Bound states of a waveguide dead end with one lead

· · · · · A →
· · · · B C ·
· · · · · D E
F G H I J K ·
· · L M · · ·

A to M are unit squares. The arrow continues its row or column to infinity. With hard walls, bound the eigenvalues λₙ of −∇² below the continuum.

Bounds are rounded outwards (lower ones down, upper ones up). Gaps and binding energies come from the printed numbers.

The lead is 1 wide, so the continuum's edge is π² = 9.869604. Cutting off the lead and separating these pieces, with Neumann conditions on all sides that aren't entirely wall, can only lower any level that lies below the edge:

piece | size | hard on | levels/π²
ACDK | 1×4 | bottom, top | 0 + (1/4)² = 1/16; 0 + (1/2)² = 1/4; 0 + (3/4)² = 9/16; too high: 0 + 1 = 1
B | 1×1 | left, bottom, top | too high: (1/2)² + 1 = 5/4
E | 1×1 | right, bottom, top | too high: (1/2)² + 1 = 5/4
FG | 2×1 | left, bottom, top | too high: (1/4)² + 1 = 17/16
HILM | 2×2 | bottom, top | 0 + (1/2)² = 1/4; (1/2)² + (1/2)² = 1/2; too high: 0 + 1 = 1
J | 1×1 | bottom, top | too high: 0 + 1 = 1

With five values below 1, at most five levels lie there. Hard walls around HILM (2×2, with 1/2) prove at least one.

Cut each lead off. A hard wall at the cut raises the levels. A Robin wall with the coefficient κ = √(t − ε), where t is that lead's threshold, can only lower any level that lies below the energy ε. With ε at the edge, finite elements (Lehmann–Goerisch from below, Ritz from above) bracket the count:

lead kept, in widths | Robin levels ≥ | hard levels ≤ | count | time
0 | 4.498, 6.844, 8.127, 9.394, 10.27 | 4.499, 7.191, 8.901, 9.505, 10.68 | 4 | 0.4 s
1/2 | 4.498, 7.053, 8.424, 9.410, 10.23 | 4.499, 7.103, 8.642, 9.454, 10.59 | 4 | 0.5 s
3/2 | 4.498, 7.077, 8.515, 9.421, 10.11 | 4.499, 7.081, 8.538, 9.433, 10.42 | 4 | 0.5 s

Putting ε at each level gives the lower bounds below, and trial tails that decay at the rate κ give the upper ones. Binding is the edge minus the upper bound.

n | κ | lower | upper | binding/edge | gap/binding
1 | 2.317 | 4.49891 | 4.49894 | 54.4% | 0.00056%
2 | 1.67 | 7.07880 | 7.07906 | 28.3% | 0.0093%
3 | 1.158 | 8.52600 | 8.52649 | 13.6% | 0.036%
4 | 0.6652 | 9.42657 | 9.42696 | 4.48% | 0.088%

So exactly four levels lie below the edge. The maps give the trial probabilities in percent (uncertified), with the sign of ψ, or ± where both signs matter.

n = 1, with under 1% in the lead:
 ·  ·  ·  ·  · <1  ·
 ·  ·  ·  · <1 <1  ·
 ·  ·  ·  ·  · <1 <1
<1  1 27 27  1 <1  ·
 ·  · 22 22  ·  ·  ·

n = 2, with 1% in the lead:
  ·   ·   ·   ·   ·  +7   ·
  ·   ·   ·   ·  +6 +36   ·
  ·   ·   ·   ·   · +36  +6
 <1  <1  <1  <1  +1  +7   ·
  ·   ·  <1  <1   ·   ·   ·

n = 3, with 6% in the lead:
  ·   ·   ·   ·   · −19   ·
  ·   ·   ·   ·  −4 −19   ·
  ·   ·   ·   ·   · +19  +4
 <1  <1  −1  +1  +7 +20   ·
  ·   ·  <1  <1   ·   ·   ·

n = 4, with 2% in the lead:
  ·   ·   ·   ·   ·  −3   ·
  ·   ·   ·   ·  <1  ±1   ·
  ·   ·   ·   ·   ·  +3  +1
 +2 +13 +25 −24 −11  ±1   ·
  ·   ·  +7  −7   ·   ·   ·